Frustrating spins 5/2 on a fan of 3 triangles

All 5 sites have spin s = 5/2. H = Σ J Sᵢ·Sⱼ over 7 bonds:
J = 2 on 2–5, 3–5
J = 1 on 1–2, 3–4
J = x on 1–5, 2–3, 4–5
As x rises from 0, bound the first point x* at which the ground state's total spin changes.

Bounds are rounded outwards (lower ones down, upper ones up), and the intercepts and slopes of the states' lines are rounded up. Percentages come from the printed bounds.

Write H = A + xB. For x ≤ 0, Lieb–Mattis applies to the sublattices {1,4,5} and {2,3}, of spins 3×5/2 = 15/2 and 2×5/2 = 5, so S = 5/2. Let E be the lowest energy with S = 5/2, and F that of the other 12 sectors. Certified diagonalization (<0.1 s) gives, at x = 0:
S | multiplets | energy ≥ | slope ⟨B⟩ ≤
1/2 | 45 | −40.533 | 12.028
3/2 | 84 | −42.251 | 14.796
5/2 | 111 | −43.936 | 17.627
7/2 | 120 | −41.307 | 16.939
9/2 | 115 | −37.912 | 15.954
11/2 | 100 | −33.713 | 14.621
The 7 sectors left out have energy ≥ −28.635.

Split B into solvable pieces, with S(…) summing spins:
  S₅·S(1,4) ≥ −(5/2)×(5 + 1) = −15
  S₂·S₃ ≥ −(5/2)×(5/2 + 1) = −8.75
So B ≥ −15 − 8.75 = −23.75. By Weyl, F ≥ −42.251 − 23.75x while E's state at x = 0 gives E ≤ −43.935 + 17.627x, so x* ≥ 1.684/41.377 ≥ 0.0406.

E and F are concave, so they lie above their chords and below their states' lines ⟨A⟩ + x⟨B⟩. The spin holds while one of E's lines is under F's chords, and has changed once one of F's lines is under E's chords. A coarse scan first finds the spin changed at x = 1, so start there.
x = 1: E ≥ −34.209 with line −24.321 − 9.886x, and F ≥ −34.283 (S = 3/2) with line −26.464 − 7.818x.
  −43.935 + 17.627x minus F's chord is −1.684 at 0 and 7.975 at 1, so x* ≥ 1×1.684/9.659 ≥ 0.17.
  −26.464 − 7.818x minus E's chord is 17.472 at 0 and −0.073 at 1, so x* ≤ 1×17.472/17.545 ≤ 1.00.
x = 0.5: E ≥ −35.515 with line −43.247 + 15.468x, and F ≥ −35.336 (S = 3/2) with line −41.435 + 12.201x.
  [0, 0.5] is safe: at worst, at 0.5, −35.513 < −35.336.
  −43.247 + 15.468x minus F's chord is −0.177 at 0.5 and 6.504 at 1, so x* ≥ 0.5 + 0.5×0.177/6.681 ≥ 0.51.
x = 0.8: E ≥ −32.739 with line −29.152 − 4.481x, and F ≥ −33.395 (S = 1/2) with line −33.4 + 0.008x.
  −33.4 + 0.008x minus E's chord is 2.119 at 0.5 and −0.6546 at 0.8, so x* ≤ 0.5 + 0.3×2.119/2.7736 ≤ 0.73.
x = 0.6: E ≥ −34.027 with line −42.518 + 14.153x, and F ≥ −34.219 (S = 1/2) with line −38.969 + 7.918x.
  −43.247 + 15.468x minus F's chord is −0.177 at 0.5 and 0.2528 at 0.6, so x* ≥ 0.5 + 0.1×0.177/0.4298 ≥ 0.541.
  −41.435 + 12.201x minus E's chord is 0.1805 at 0.5 and −0.0874 at 0.6, so x* ≤ 0.5 + 0.1×0.1805/0.2679 ≤ 0.568.
x = 0.55: E ≥ −34.7542 with line −42.9521 + 14.9056x, and F ≥ −34.7408 (S = 3/2) with line −41.1101 + 11.5807x.
  [0.5, 0.55] is safe: at worst, at 0.55, −34.754 < −34.741.
  −42.9521 + 14.9056x minus F's chord is −0.01322 at 0.55 and 0.21026 at 0.6, so x* ≥ 0.55 + 0.05×0.01322/0.22348 ≥ 0.5529.
  −41.1101 + 11.5807x minus E's chord is 0.013485 at 0.55 and −0.13468 at 0.6, so x* ≤ 0.55 + 0.05×0.013485/0.148165 ≤ 0.5546.

So 0.5529 ≤ x* ≤ 0.5546. The width is 0.31% of the lower end, and Weyl's bound reached 7.3% of that end. To first order in x, S = 3/2 would cross at (−42.251 + 43.936)/(17.627 − 14.796) ≈ 0.595. Classical spins start to cant near 0.500. Further diagonalization finds a ground state with S = 3/2 at x = 0.556 and 1; S = 5/2 at x = 1.5, 2, 3, 5 and 10.